Glauber dynamics of the Ising antiferromagnet in a field on the martini lattice

Every site of the martini lattice, a honeycomb with every second site replaced by a triangle (each triangle site has 2 triangle bonds and 1 linking bond; each lone site has 3 linking bonds) has a spin + or −. A configuration's weight has a factor 2/3 per triangle bond with equal spins, 3/5 per linking bond with equal spins and 3 per +. At rate 1 each site is redrawn given the rest. Bound the generator's least nonzero decay rate Δ, for all large periodic systems whose sides are multiples of 6 cells.

All bounds and ranges are rounded outwards (lower limits down, upper ones up). The percentage width comes from the printed bounds.

Dobrushin's bound. A one-site difference between two coupled copies heals at rate 1. It spreads to a neighbour no faster than its influence, the total variation by which it changes that neighbour's law. So Δ ≥ 1 − Σ influence. Throughout, outside neighbours are treated as independent, even if shared or adjacent, which only adds cases. A site's law, as one neighbour (the partner) changes, with one row for each value of its odds:
other neighbours | odds +:− without the partner | P(+) if the partner is +, − | influence
triangle site, triangle bond:
triangle +, linking + | 6:5 | 4/9, 9/14 | 25/126
triangle +, linking − | 10:3 | 20/29, 5/6 | 25/174
triangle −, linking + | 27:10 | 9/14, 81/101 | 225/1414
triangle −, linking − | 15:2 | 5/6, 45/49 | 25/294
triangle site, linking bond:
triangle ++ | 4:3 | 4/9, 20/29 | 64/261
triangle +− | 3:1 | 9/14, 5/6 | 4/21
triangle −− | 27:4 | 81/101, 45/49 | 576/4949
lone site, linking bond:
linking ++ | 27:25 | 81/206, 9/14 | 180/721
linking +− | 3:1 | 9/14, 5/6 | 4/21
linking −− | 25:3 | 5/6, 125/134 | 20/201
Here weighting triangle and lone sites 7:8 multiplies each term by the neighbour's weight over the site's, and 1 − max(2·25/126 + (8/7)·180/721, (21/8)·64/261) gives Δ ≥ 0.317.

Pairs. Minus the generator is a sum H of projectors hₓ = 1 − (conditional average over site x), which commute unless adjacent, so H² ≥ H + Σ{h,h′} over bonds. Also {h,h′} ≥ −c(th + h′/t) for any t > 0, with c the two sites' maximal correlation given the rest. The largest distinct values:
bond | their odds without each other | joint weights | c²
triangle | 6:5, 6:5 | [[36,45], [45,25]] | 1125²/(81·70·81·70) = 625/15876
triangle | 6:5, 10:3 | [[20,9], [25,5]] | 125²/(29·30·45·14) = 625/21924
triangle | 6:5, 27:10 | [[324,180], [405,100]] | 40500²/(504·505·729·280) = 625/19796
triangle | 27:10, 27:10 | [[729,405], [405,100]] | 91125²/(1134·505·1134·505) = 50625/1999396
linking | 4:3, 27:25 | [[324,500], [405,225]] | 129600²/(824·630·729·725) = 0.06122
linking | 4:3, 3:1 | [[36,20], [45,9]] | 576²/(56·54·81·29) = 0.04671
linking | 3:1, 27:25 | [[81,125], [45,25]] | 3600²/(206·70·126·150) = 0.04755
linking | 3:1, 3:1 | [[9,5], [5,1]] | 16²/(14·6·14·6) = 16/441
So c ≤ 25/126 on triangle bonds and 0.2475 on linking bonds. Then weighting triangle and lone sites 6:7 multiplies each term by the neighbour's weight over the site's, and 1 − max(2·25/126 + (7/6)·0.2475, (18/7)·0.2475) gives Δ ≥ 0.314.

The coefficient of h may depend on the other sites, which h leaves alone. An exact check shows {h,h′} + ah + a′h′ ≥ 0 with these a, listed by the site's odds without its partner, for partner +, −:
triangle site, triangle bond: 6:5 → 0.17, 0.24; 10:3 → 0.13, 0.22; 27:10 → 0.14, 0.24; 15:2 → 0.08, 0.15
lone site, linking bond: 27:25 → 0.2, 0.27; 3:1 → 0.16, 0.25; 25:3 → 0.1, 0.2
triangle site, linking bond: 4:3 → 0.24, 0.32; 3:1 → 0.2, 0.28; 27:4 → 0.11, 0.29
Over its bonds, a site's a add up, for example, to 2·0.17 + 0.24 = 0.58 amid triangle ++, linking + (triangle); 0.24 + 0.14 + 0.2 = 0.58 amid triangle +−, linking + (triangle); 2·0.13 + 0.32 = 0.58 amid triangle ++, linking − (triangle); 0.22 + 0.08 + 0.28 = 0.58 amid triangle +−, linking − (triangle); 3·0.2 = 0.6 amid linking +++ (lone); 0.27 + 2·0.16 = 0.59 amid linking ++− (lone); 2·0.25 + 0.1 = 0.6 amid linking +−− (lone). The largest possible sum is 0.6, so Δ ≥ 0.4.

Clusters. A semidefinite program shares the products in H² among the bonds and the connected sets of k sites, so that each set's Σb{h,h′} + Σah is ≥ 0 for every boundary. Then Δ ≥ 1 − Σa, summed over the sets that contain a site.
k | shapes | boundary cases | Δ ≥ (each a constant) | Δ ≥ (each a depends on the neighbours) | unknowns in the latter | seconds
2 | 2 | 19 | 0.329 | 0.429 | 20 | 0.03
3 | 3 | 59 | 0.488 | 0.536 | 66 | 0.1
4 | 4 | 107 | 0.525 | 0.543 | 110 | 1
5 | 5 | 241 | 0.532 | 0.546 | 190 | 13
Without the positive products of non-neighbours, k = 5 gives 0.536.

Upper bound. Δ ≤ ⟨H²⟩/⟨H⟩ for any test function. Take Σεₓuₓ, with u = 1, −1 on +, − and ε having phases in multiples of π/3 whose differences have mean cosine −1/2 on triangle bonds and −1 on linking bonds (averaging over the pattern's symmetric images gives every such bond that mean), of size 2:3 on triangle and lone sites. With dₓ = hₓuₓ, the ratio is 1 + 2Σ_bonds Re(ε*ε′)⟨dd′⟩/Σ_sites |ε|²⟨d²⟩. Each average lies between its extremes over all boundary conditions of a surrounding patch:
patch | ⟨d²⟩ triangle | ⟨d²⟩ lone | ⟨dd′⟩ triangle | ⟨dd′⟩ linking | Δ ≤
6 sites (0.02 s) | 0.758 to 0.89 | 0.734 to 0.897 | 0.116 to 0.162 | 0.147 to 0.195 | 0.644
10 sites (0.03 s) | 0.781 to 0.843 | 0.777 to 0.826 | 0.122 to 0.141 | 0.153 to 0.179 | 0.603
14 sites (0.05 s) | 0.804 to 0.833 | 0.794 to 0.822 | 0.125 to 0.14 | 0.159 to 0.17 | 0.585
20 sites (0.9 s) | 0.812 to 0.828 | 0.803 to 0.818 | 0.131 to 0.137 | 0.163 to 0.169 | 0.570
Per cell, the last is 1 + (−12·0.131 − 36·0.163)/(12·0.828 + 9·0.818). So 0.546 ≤ Δ ≤ 0.570, a width of 4.2% of the upper bound.